Pairing of 24 active spin-½ atoms in shells of a circular trap: quasi-spin bounds

Above five frozen levels, the model keeps four levels at ε = 0, 1, 2, 3 (in model units), with room for Ω = 6, 7, 8, 9 time-reversed pairs. All 24 spin-½ atoms are paired (seniority 0). With p_j pairs in level j, and S₊ = Σ S_j₊ creating a pair in any state,
H = 2 p₂ + 4 p₃ + 6 p₄ − G S₊S₋, G = 0.25.
Bound the lowest energy E in this sector.

Bounds are rounded outwards (lower ones down, upper ones up), and the terms that go into them to the safe side. Gaps come from the printed numbers, unless stated otherwise.

The levels are quasi-spins 3, 7/2, 4, 9/2, with S_j₊S_j₋ = p_j(Ω_j − p_j + 1). The Fermi sea p = (6, 6, 0, 0) gives E ≤ 12 − 0.25·(6·1 + 6·2) = 7.5. The total quasi-spin is ≤ 15, so its Casimir gives S₊S₋ ≤ 12·19 = 228 and E ≥ 12 − 0.25·228 = −45. The state φ that attains 228 fills each level to 2/5, and has energy (2/5)·100 − 57 ≤ −17.00.

Pair vibrations (RPA). Close the lowest two levels, with 13 pairs and energy 14. Let b = S_j₋/√Ω_j above and S_j₊/√Ω_j below. Then b†b is at most the number of excitations and [b, b†] ≤ 1, so Bogoliubov's sum of squares for true bosons, if stable, still bounds H from below. Give the bosons the coupling 0.049, and bound the other 0.201 of G by the Casimir. The modes solve
6/z + 7/(z − 2) + 8/(4 − z) + 9/(6 − z) = 1/0.049.
At z = 2.794 the left side is at most 2.148 + 8.817 + 6.634 + 2.808 < 1/0.049, so this chemical potential is stable, and the roots below that are ≤ 0.289 and 2.794. Their shifts from the closed levels give the zero-point energy, and the missing pair counts at the chemical potential, so E ≥ 14 − 2.794 − (0.289 − 0) − (2.794 − 2) − 0.201·228 ≥ −35.71.

Cauchy–Schwarz. With weights w = 0.22, 0.25, 0.27, 0.26 of sum 1, S₊S₋ ≤ Σ S_j₊S_j₋/w_j, so H ≥ Σ f_j(p_j) with convex f_j:
f₁ = −(0.25/0.22) p(7 − p), increments −6.82, −4.55, −2.27, 0, 2.27, 4.55
f₂ = 2 p − (0.25/0.25) p(8 − p), increments −5.00, −3.00, −1.00, 1.00, 3.00, 5.00, 7.00
f₃ = 4 p − (0.25/0.27) p(9 − p), increments −3.41, −1.56, 0.30, 2.15, 4.00, 5.85, 7.70, 9.56
f₄ = 6 p − (0.25/0.26) p(10 − p), increments −2.65, −0.73, 1.19, 3.12, …, 12.73
The 12 smallest increments end at 0.30 (next: 1.00) and give p = (4, 3, 3, 2), so E ≥ −13.637 − 9 − 4.667 − 3.385 ≥ −30.69.

Two-level pieces. Write H as a sum of three pieces, each with one step of the spectrum and a share of G, so that E is at least the sum of their minima. With q pairs above level k, a piece is tridiagonal in q, for two quasi-spins that Perron–Frobenius makes maximal.
k | piece | quasi-spins | q | lowest ≥
1 | 2 q − 0.0775 S₊S₋ | 3, 12 | 6 to 12 | −0.594
2 | 2 q − 0.0975 S₊S₋ | 13/2, 17/2 | 0 to 12 | −11.169
3 | 2 q − 0.075 S₊S₋ | 21/2, 9/2 | 0 to 9 | −12.362
Piece 1 has diagonal (2.7, 3.46, 4.53, 5.91, 7.6, 9.6, 11.91) and off-diagonal −0.0775·(√756, √1360, √1728, √1800, √1540, √936). Shifted by 0.594, its pivots are 3.29, 2.68, 2.07, 1.49, 0.950, 0.454, 0.13 > 0.
Summing all three, E ≥ −24.13.

Barta. No off-diagonal element of H is positive, so E is at least the least local energy Hψ/ψ of any ψ > 0. With the amplitude Π x_j^p_j on each placement of the 12 pairs, Hψ/ψ = Σ 2ε_j p_j − G[12 + (Σ p_j/x_j)(Σ (Ω_j − p_j) x_j)]. For x = 1, 0.803, 0.587, 0.479, the five lowest of the 334 fillings p and the highest are
(6, 6, 0, 0): 12 − 0.25·(12 + 13.472·9.81) ≥ −24.05
(6, 0, 6, 0): 24 − 0.25·(12 + 16.2215·11.106) ≥ −24.04
(0, 0, 8, 4): 56 − 0.25·(12 + 21.98·14.016) ≥ −24.02
(0, 0, 3, 9): 66 − 0.25·(12 + 23.9·14.556) ≥ −23.98
(0, 0, 7, 5): 58 − 0.25·(12 + 22.364·14.124) ≥ −23.97
(0, 7, 0, 5): 44 − 0.25·(12 + 19.156·12.612) ≥ −19.40
So E ≥ −24.05.

The projected BCS state (S₁₊ + 0.75 S₂₊ + 0.57 S₃₊ + 0.44 S₄₊)¹²|0⟩/12! has a squared norm of about 4873, the t¹² coefficient of (1 + t)⁶ (1 + 0.5625 t)⁷ (1 + 0.3249 t)⁸ (1 + 0.1936 t)⁹. It has ⟨p⟩ ≈ 3.77, 3.37, 2.75, 2.12 and, from unrounded values, Σ 2ε_j⟨p_j⟩ ≤ 30.43599 and ⟨S₊S₋⟩ ≥ 209.05902, so E ≤ 30.43599 − 0.25·209.05902 ≤ −21.8287. Barta's least and greatest local energies Hψ/ψ for a converged ψ > 0 (334 components, 20 ms) give −21.8324 ≤ E ≤ −21.8323, with ⟨p⟩ ≈ 3.76, 3.38, 2.74, 2.12. That upper bound is a gain of 29.3323 on the sea, of which this projected state misses 0.012%.

The column G = 0.25 gives the gap from each lower bound above to −21.8323, as a share of that gain. The other two use their own gains, and retuned, unrounded bounds.
method | G = 0.0625 | G = 0.25 | G = 1 | time
Casimir | 1194% | 79% | 15% | <1 ms
bosons | 275% | 47% | 9.5% | 50 ms
Cauchy–Schwarz | 197% | 30% | 20% | 30 ms
two-level pieces | 216% | 7.8% | 0.33% | 20 ms
Barta | 195% | 7.6% | 0.33% | 30 ms